A one-dimensional mixture of four Bose gases with contact repulsion

Spinless particles fill an infinite line, with ħ = 1, total density 1 and pair potentials λc δ(x − x′). We bound the ground-state energy per particle, E, at λ = 0.02, 0.1, 0.5 and 5.

Species | Density | Mass | c with A | c with B | c with C | c with D
A (boson) | 0.1 | 1 | 6 | 4 | 2 | 1
B (boson) | 0.4 | 0.5 | 4 | 8 | 1 | 3
C (boson) | 0.3 | 2 | 2 | 1 | 8 | 3
D (boson) | 0.2 | 1 | 1 | 3 | 3 | 4

Bounds on E and e(γ) are rounded outwards (lower ones down, upper ones up). Gaps come from the printed numbers.

A Lieb–Liniger gas of density n, inverse mass μ and coupling g has the energy density μn³e(γ)/2, with γ = g/(μn). Here e rises from γ at weak coupling to π²/3, and is enclosed from its integral equation, at the unrounded γ. The lowest state of any symmetry is bosonic, so this is a lower bound for any set of species that share μ and g. Split H into such pieces, where the μ's of those that hold a species add to at most its 1/mass, and the g's of those that hold a pair to at most its λc. The pieces' energies add to a lower bound.

λ | Piece | n | μ | g | γ | e(γ) ≥ | Energy
0.02 | ABCD | 1 | 0.15 | 0.02 | 0.133 | 0.1138 | 0.008535
0.02 | AB | 0.5 | 0.7 | 0.06 | 0.171 | 0.1432 | 0.006265
0.02 | AC | 0.4 | 0.06 | 0.02 | 0.833 | 0.5547 | 0.001065
0.02 | BD | 0.6 | 0.7 | 0.04 | 0.0952 | 0.08335 | 0.006301
0.02 | CD | 0.5 | 0.083 | 0.02 | 0.482 | 0.3548 | 0.001841
0.02 | A | 0.1 | 0.09 | 0.02 | 2.22 | 1.124 | 0.000051
0.02 | B | 0.4 | 0.45 | 0.04 | 0.222 | 0.1809 | 0.002605
0.02 | C | 0.3 | 0.207 | 0.1 | 1.61 | 0.9064 | 0.002533
So E ≥ 0.02919. Unused coupling: CD 0.02.
0.1 | ABCD | 1 | 0.19 | 0.1 | 0.526 | 0.3820 | 0.03629
0.1 | AB | 0.5 | 0.72 | 0.3 | 0.833 | 0.5547 | 0.02496
0.1 | AC | 0.4 | 0.062 | 0.1 | 4.03 | 1.591 | 0.00316
0.1 | BD | 0.6 | 0.69 | 0.2 | 0.483 | 0.3555 | 0.02649
0.1 | CD | 0.5 | 0.095 | 0.1 | 2.11 | 1.086 | 0.00645
0.1 | A | 0.1 | 0.028 | 0.1 | 35.7 | 2.951 | 0.00004
0.1 | B | 0.4 | 0.4 | 0.2 | 1.25 | 0.7557 | 0.00967
0.1 | C | 0.3 | 0.153 | 0.5 | 10.9 | 2.370 | 0.00490
So E ≥ 0.1119. Unused coupling: CD 0.1.
0.5 | ABCD | 1 | 0.3 | 0.5 | 1.67 | 0.9283 | 0.1392
0.5 | AB | 0.5 | 0.64 | 1.5 | 4.69 | 1.715 | 0.0686
0.5 | AC | 0.4 | 0.053 | 0.5 | 23.6 | 2.799 | 0.0047
0.5 | BD | 0.6 | 0.55 | 1 | 3.03 | 1.359 | 0.0807
0.5 | CD | 0.5 | 0.144 | 0.5 | 6.94 | 2.036 | 0.0183
0.5 | A | 0.1 | 0.007 | 0.5 | 714 | 3.271 | 0.00001
0.5 | B | 0.4 | 0.51 | 1 | 4.90 | 1.752 | 0.0286
0.5 | C | 0.3 | 0.003 | 2.5 | 2780 | 3.285 | 0.0001
So E ≥ 0.340. Unused coupling: CD 0.5.
5 | ABCD | 1 | 0.5 | 5 | 10.0 | 2.310 | 0.578
5 | AB | 0.5 | 0.5 | 15 | 60.0 | 3.081 | 0.096
5 | BD | 0.6 | 0.5 | 10 | 33.3 | 2.929 | 0.158
5 | B | 0.4 | 0.5 | 10 | 50.0 | 3.042 | 0.049
So E ≥ 0.88. Unused coupling: AA 10, AC 5, CC 35, CD 10, DD 5.

From above, a group of species shares one Lieb–Liniger wavefunction, with μ averaged over its particles and g over its pairs. Groups that overlap are independent, and add the mean field λc n n′ for each two of their species. Separate domains divide the line; n is then the density inside one, and its energy is weighted by its share.

λ | Group | Domain (share) | n | μ | g | γ | e(γ) ≤ | Energy
0.02 | AB | 1 (1) | 0.5 | 1.8 | 0.1328 | 0.148 | 0.12492 | 0.014054
0.02 | C | 1 (1) | 0.3 | 0.5 | 0.16 | 1.07 | 0.67141 | 0.004532
0.02 | D | 1 (1) | 0.2 | 1 | 0.08 | 0.400 | 0.30292 | 0.001212
Mean field adds 0.012400, so E ≤ 0.03220.
0.1 | A | 1 (0.26) | 5/13 | 1 | 0.6 | 1.56 | 0.8866 | 0.00656
0.1 | D | 1 (0.26) | 10/13 | 1 | 0.4 | 0.520 | 0.3783 | 0.02238
0.1 | B | 2 (0.74) | 20/37 | 2 | 0.8 | 0.740 | 0.5048 | 0.05900
0.1 | C | 2 (0.74) | 15/37 | 0.5 | 0.8 | 3.95 | 1.574 | 0.01940
Mean field adds 0.02391, so E ≤ 0.1313.
0.5 | A | 1 (0.27) | 10/27 | 1 | 3 | 8.10 | 2.156 | 0.0148
0.5 | D | 1 (0.27) | 20/27 | 1 | 2 | 2.70 | 1.271 | 0.0697
0.5 | B | 2 (0.73) | 40/73 | 2 | 4 | 3.65 | 1.510 | 0.1813
0.5 | C | 2 (0.73) | 30/73 | 0.5 | 4 | 19.5 | 2.712 | 0.0344
Mean field adds 0.1192, so E ≤ 0.420.
5 | AD | 1 (0.27) | 10/9 | 1 | 130/9 | 13.0 | 2.486 | 0.460
5 | B | 2 (0.49) | 40/49 | 2 | 40 | 24.5 | 2.816 | 0.751
5 | C | 3 (0.24) | 1.25 | 0.5 | 40 | 64.0 | 3.094 | 0.363
So E ≤ 1.58.

Method | λ = 0.02 | λ = 0.1 | λ = 0.5 | λ = 5
E ≥, pieces of one species (0.04 s per λ) | 0.01664 | 0.0583 | 0.143 | 0.23
E ≥, pieces of up to two species (0.1 s) | 0.02767 | 0.1043 | 0.300 | 0.62
E ≥, pieces of up to three species (0.2 s) | 0.02911 | 0.1109 | 0.329 | 0.80
E ≥, pieces of up to four species (0.2 s) | 0.02919 | 0.1119 | 0.340 | 0.88
E ≤, all independent | 0.03225 | 0.1364 | 0.534 | 4.14
E ≤, one group | 0.03401 | 0.1486 | 0.542 | 1.62
E ≤, all apart | 0.05840 | 0.2366 | 0.737 | 1.62
E ≤, best grouping | 0.03220 | 0.1313 | 0.420 | 1.58
best gap/upper bound | 9.3% | 15% | 19% | 44%